Squares of differential operators for a position-dependent mass

(a) On the line, with p = −i d/dx, let H = 4px²p + p² + 4x⁴ − (1/2)x². Enclose E₀, the infimum of ⟨H⟩.
(b) As in (a), with H = 4px²p + p² + 4x⁴ − 2x².

Bounds are rounded outwards (lower ones down, upper ones up). Gaps and percentages come from the rounded numbers as printed.

(a) H is real, so take ψ real. Products are reduced by parts: ∫fψψ′ = −½∫f′ψ².

The squares
  4‖x²ψ − (5/12)ψ‖² = ⟨4x⁴ − (10/3)x² + 25/36⟩
  4‖xψ′‖² = ⟨4px²p⟩
  ‖ψ′ + (5/3)xψ‖² = ⟨p² + (25/9)x² − 5/3⟩
  (1/18)‖xψ‖² = ⟨(1/18)x²⟩
add up to ⟨H − 35/36⟩, so E₀ ≥ 35/36 > 0.97.

Mixing xψ′ into the squares does better:
  4‖x²ψ + xψ′ + (5/16)ψ‖² = ⟨4px²p + 4x⁴ − (19/2)x² − 55/64⟩
  ‖ψ′ + 3xψ‖² = ⟨p² + 9x² − 3⟩
These add up to ⟨H − 247/64⟩, so E₀ ≥ 247/64 > 3.85.

The state e^(−x²) has ⟨px²p⟩ = 3/4, ⟨p²⟩ = 1, ⟨x⁴⟩ = 3/16 and ⟨x²⟩ = 1/4, so E₀ ≤ 3 + 1 + 3/4 − 1/8 = 37/8 < 4.63.

So 3.85 ≤ E₀ ≤ 4.63, a gap of 33% of the height above the least value of H's Weyl symbol (2.36). Numerically (uncertified) E₀ ≈ 4.344. On the same scale the lower bounds 0.97 and 3.85 miss it by 143% and 21%, and the upper by 12%.

(b) The squares
  4‖x²ψ − (3/8)ψ‖² = ⟨4x⁴ − 3x² + 9/16⟩
  4‖xψ′‖² = ⟨4px²p⟩
  ‖ψ′ + xψ‖² = ⟨p² + x² − 1⟩
add up to ⟨H − 7/16⟩, so E₀ ≥ 7/16 > 0.43.

Mixing xψ′ into the squares does better:
  4‖x²ψ + xψ′ + (1/3)ψ‖² = ⟨4px²p + 4x⁴ − (28/3)x² − 8/9⟩
  ‖ψ′ + (8/3)xψ‖² = ⟨p² + (64/9)x² − 8/3⟩
  (2/9)‖xψ‖² = ⟨(2/9)x²⟩
These add up to ⟨H − 32/9⟩, so E₀ ≥ 32/9 > 3.55.

The state e^(−x²) has ⟨px²p⟩ = 3/4, ⟨p²⟩ = 1, ⟨x⁴⟩ = 3/16 and ⟨x²⟩ = 1/4, so E₀ ≤ 3 + 1 + 3/4 − 1/2 = 17/4 = 4.25.

So 3.55 ≤ E₀ ≤ 4.25, a gap of 31% of the height above the least value of H's Weyl symbol (2.26). Numerically (uncertified) E₀ ≈ 4.013. On the same scale the lower bounds 0.43 and 3.55 miss it by 159% and 20%, and the upper by 10%.